BHe⁶⁺ at a bond length of 5, lowest π state: a short moment bootstrap, with its complete proof

An electron moves around two fixed nuclei on the z axis: A, of charge 5, at z = −2.5, and B, of charge 2, at z = 2.5. The boron nucleus is A, not B. The electron's distances are a from A and b from B. E is the lowest level with angular momentum 1 about the z axis. In atomic units, without the constant Coulomb energy between A and B,
  H = −∇²/2 + V, with V = −5/a − 2/b.
A large variational calculation gives a computed E, which guides the searches but is not used in the proofs. The task is to bound E from both sides without a basis set, by a proof that can be checked by hand.

Use the prolate spheroidal coordinates λ = (a + b)/5 and μ = (a − b)/5, and let p = λ² − μ², so that λ ≥ 1, −1 ≤ μ ≤ 1 and V = 6μ/(5p) − 14λ/(5p). The lowest state is unique and has no nodes beyond those that its symmetry forces, so it is χ times a function of λ and μ, where χ = x + iy. As ∇²χ = 0, ∇²(χf) = χΔf, where Δf = ∇²f + 2∇χ·∇f/χ. Then
  |∇λ|² = 4(λ² − 1)/(25p), |∇μ|² = 4(1 − μ²)/(25p), ∇λ·∇μ = 0, Δλ = 16λ/(25p), Δμ = −16μ/(25p).

Let ψ be the lowest state, ⟨X⟩ the mean of X with weight |ψ|², and g = ∇ ln(ψ/χ). For any function f, ⟨f(H − E)⟩ = 0, which after integrating by parts reads
  ⟨f|g|²/2 + f(V − E) − Δf/4⟩ = 0.
For any vector field Y, integrating by parts gives
  ⟨Y·g + div Y/2⟩ = 0,
where div includes the weight |χ|², so that div(h∇v) = ∇h·∇v + hΔv. Here Y and ∇f must stay bounded near the charges, have no jumps, and grow at most like a power, so that no boundary term is left. The bootstrap keeps a few of these identities, forgets that they come from a wave function, and allows any probability distribution of the configuration and of g that satisfies them. The bound is the lowest energy of any allowed distribution. An identity that this distribution already satisfies can't improve it alone. One that it violates may not either, if other distributions tie with it. To prove a bound, add the identities with multipliers, so that f and Y become sums. Completing the square in g gives
  ⟨f(V − E) − Δf/4 + div Y/2 − |Y|²/(2f)⟩ ≤ 0, provided that f ≥ 0.
So if the function in these brackets is nowhere negative with E₀ in place of E, then (E − E₀)⟨f⟩ ≥ 0, and E ≥ E₀. “Proved” means that this was verified rigorously for all configurations by Bernstein subdivision. Proved bounds are rounded outwards, the window comes from the printed bounds, and its percentage is rounded up. Limits are for ε → 0⁺, and a vanishing probability can still add to a mean that is large there. The distributions are rounded, so they meet even the kept identities only to within about 3% of their terms.

Each round scans a list of 10 simple identities for single additions, taking each f with its matching Y. It also looks for groups, by adding all the identities up to some degree and, if they gain, dropping the least useful in turn. It sets aside additions that gain too little, are numerically doubtful, or would bring more than 6 new identities or 9 in all. Of the rest it keeps the one with the largest estimate of ln(old gap/new gap)/(n + 1), even if another has a better bound. Here n is the number of identities added, and the gap is to the computed E. Any other additions shown are picked afterwards, and only if their bounds are worse and don't nearly tie. The tests on the distributions also come afterwards, and play no part in the choice.

Start with (1) and (2):
  (1) f = 1: ⟨|g|²⟩/2 + 6⟨μ/p⟩/5 − 14⟨λ/p⟩/5 − E = 0.
  (2) Y = ∇λ: ⟨∇λ·g⟩ + 8⟨λ/p⟩/25 = 0.
With f = 1 and Y = 12.5∇λ, E ≥ −12.5 is proved.
The allowed distribution with the lowest energy is about this one (computed), which no wave function has:
  probability 1 at λ = 1/ε + 1, μ = 0 (far away, in the midplane), with g = −12.5∇λ
  probability 12ε at λ = 1, μ = ε − 1 (at A), with g = −12.5∇λ

Round 1. Some of the candidate identities, tested on this distribution with E = −12.5:
  (3) Y = ∇μ: ⟨∇μ·g⟩ − 8⟨μ/p⟩/25 = 0.
    Here the left side is 0 + 1.92 ≈ 1.92.
  (4) f = λ: ⟨λ|g|²⟩/2 − 4⟨λ/p⟩/25 − 14⟨λ²/p⟩/5 + 6⟨λμ/p⟩/5 − E⟨λ⟩ = 0.
    Here the left side tends to +∞.
  (5) Y = λ∇λ: ⟨λ∇λ·g⟩ + 2⟨λ²/p⟩/5 − 2⟨1/p⟩/25 = 0.
    Here the left side tends to −∞.
  (6) Y = μ∇μ: ⟨μ∇μ·g⟩ + 2⟨1/p⟩/25 − 2⟨μ²/p⟩/5 = 0.
    Here the left side is 0 + 0.48 − 2.40 ≈ −1.92.
Adding identities to those kept so far would give (computed):
  (3): E ≥ −6.1
  (4) and (5): E ≥ −11.9
  (6): E ≥ −3.8
Keep (6). With f = 1 and Y = 6.6∇λ − 7μ∇μ, E ≥ −3.77 is proved.
The allowed distribution with the lowest energy is about this one (computed), which no wave function has:
  probability 1 at λ = 1.164, μ = −0.86 (0.76 from A), with g = −6.6∇λ − 6.02∇μ

Round 2. Some of the candidate identities, tested on this distribution with E = −3.77:
  (7) Y = μ∇λ: ⟨μ∇λ·g⟩ + 8⟨λμ/p⟩/25 = 0.
    Here the left side is 0.524 − 0.521 ≈ 0.003.
  (4) as above.
    Here the left side is 3.77 − 0.30 − 6.17 − 1.95 + 4.39 ≈ −0.26.
  (5) as above.
    Here the left side is −0.709 + 0.881 − 0.130 ≈ 0.042.
  (3) as above.
    Here the left side is −0.408 + 0.447 ≈ 0.039.
Adding identities to those kept so far would give (computed):
  (7): no gain (meaning under about 1% of what is left to gain)
  (4) and (5): no gain
  (3): E ≥ −3.607
Keep (3). The optimum is near f = 1 and Y = 6.41∇λ + (3.91 − 2.53μ)∇μ.
One more round was tried, but did not end in a better proved bound. The best bound proved along the way, by Bernstein subdivision, is E ≥ −3.609, with f = 1 and Y = 6.4∇λ + (3.9 − 2.52μ)∇μ.

For a short proof, settle for E₀ = −3.62. Try larger and larger scales for the multipliers, rounding them to whole numbers one at a time and optimizing the rest again. The shortest proof found has f = 7 and Y = 45∇λ + (27 − 18μ)∇μ. Then
  Δf = 0
  div Y = −72(1 − 10λ + 6μ − 5μ²)/(25p)
  |Y|² = 324(λ² − 1)/p + 4(1 − μ²)(27 − 18μ)²/(25p)
  U = f(V − E₀) − Δf/4 + div Y/2 = 0.02(1267p − 4(18 + 65λ + 3μ − 90μ²))/p
No term of f is negative, so it remains to show that 2fU ≥ |Y|². Multiply by D = 25(λ² − μ²), which is positive:
  2DU = −72 − 260λ − 12μ + 1267λ² − 907μ²
  D|Y|² = −5184 − 3888μ + 8100λ² − 1620μ² + 3888μ³ − 1296μ⁴
  N = D(2fU − |Y|²) = 4680 − 1820λ + 3804μ + 769λ² − 4729μ² − 3888μ³ + 1296μ⁴
Put λ = 1 + w and μ = 2v − 1, with 0 ≤ v ≤ 1 and w ≥ 0. Then
  N = 280 − 7172v − 282w + 58844v² + 769w² − 72576v³ + 20736v⁴
    Its terms come closest to cancelling near v = 1, w = 0.18, so try simple squares, including some that are small there, and choose among them by linear programming:
    = 106(1 − 13v)²(1 − v)² + 145(1 − 14v)²(1 − v) + 29(1 − 5w)² + 2786v²(1 − v)² + v + 8w + 46v² + 44w² + 36v⁴
In the final forms, every term is a product of squares and of factors that are nonnegative in the allowed ranges, so N ≥ 0 everywhere, and E ≥ −3.62.

For an upper bound, try ψ = χP exp(−S), with S = αλ and P a polynomial. With the parameters optimized (computed), a constant polynomial gives −1.9073. Add up to three more terms, one at a time, for as long as each closes at least 5% of the gap to the computed E and leaves the working short.
For the first of them, 10 candidates are tried. The best, and a few of those that do clearly worse, would give:
  λ²: −1.9074
  λ²μ²: −2.1742
  μ: −2.4006
  λ: −1.9075
  μ³: −2.5040
Keep μ³.
The other nine are tried for the next term, and are listed in the same way:
  μ²: −3.2203
  μ⁴: −3.3966
  μ: −2.5301
  λ: −2.5040
  λ²: −2.5040
Keep μ⁴.
The other eight are tried for the next term, and are listed in the same way:
  μ: −3.4105
  λμ²: −3.3968
  λ²: −3.3966
  λ²μ²: −3.3967
Keep μ.

Take S = 6λ and P = 1 − 58μ³ + 63μ⁴ + 4μ. By the variational principle E ≤ ⟨WP² + |∇P|²/2⟩/⟨P²⟩, where ⟨X⟩ is now the mean of X with weight |χ|² exp(−2S). Here
  W = V + ΔS/2 − |∇S|²/2 = 2(36 − 11λ + 15μ − 36λ²)/(25p)
  P² = 1 + 8μ + 16μ² − 116μ³ − 338μ⁴ + 504μ⁵ + 3364μ⁶ − 7308μ⁷ + 3969μ⁸
  |∇P|²/2 = 8(4 − 352μ² + 504μ³ + 7917μ⁴ − 22428μ⁵ + 8307μ⁶ + 21924μ⁷ − 15876μ⁸)/(25p)
The volume element times |χ|² is proportional to (1 − μ²)(λ² − 1)(λ² − μ²), with μ from −1 to 1 and λ from 1 to ∞. Every integrand is then a polynomial times exp(−kλ), and the integrals Aₙ of λⁿ exp(−kλ) obey Aₙ = A₀ + nAₙ₋₁/k.
With the exact means, ⟨P²⟩ ≈ 155.322 and ⟨WP² + |∇P|²/2⟩ ≈ −529.225, which proves E ≤ −3.4072.

Together, −3.62 ≤ E ≤ −3.4072, a window of 0.2128. The continuum for this symmetry starts at 0, so the state is bound, and the window is at most 6.3% of its binding energy.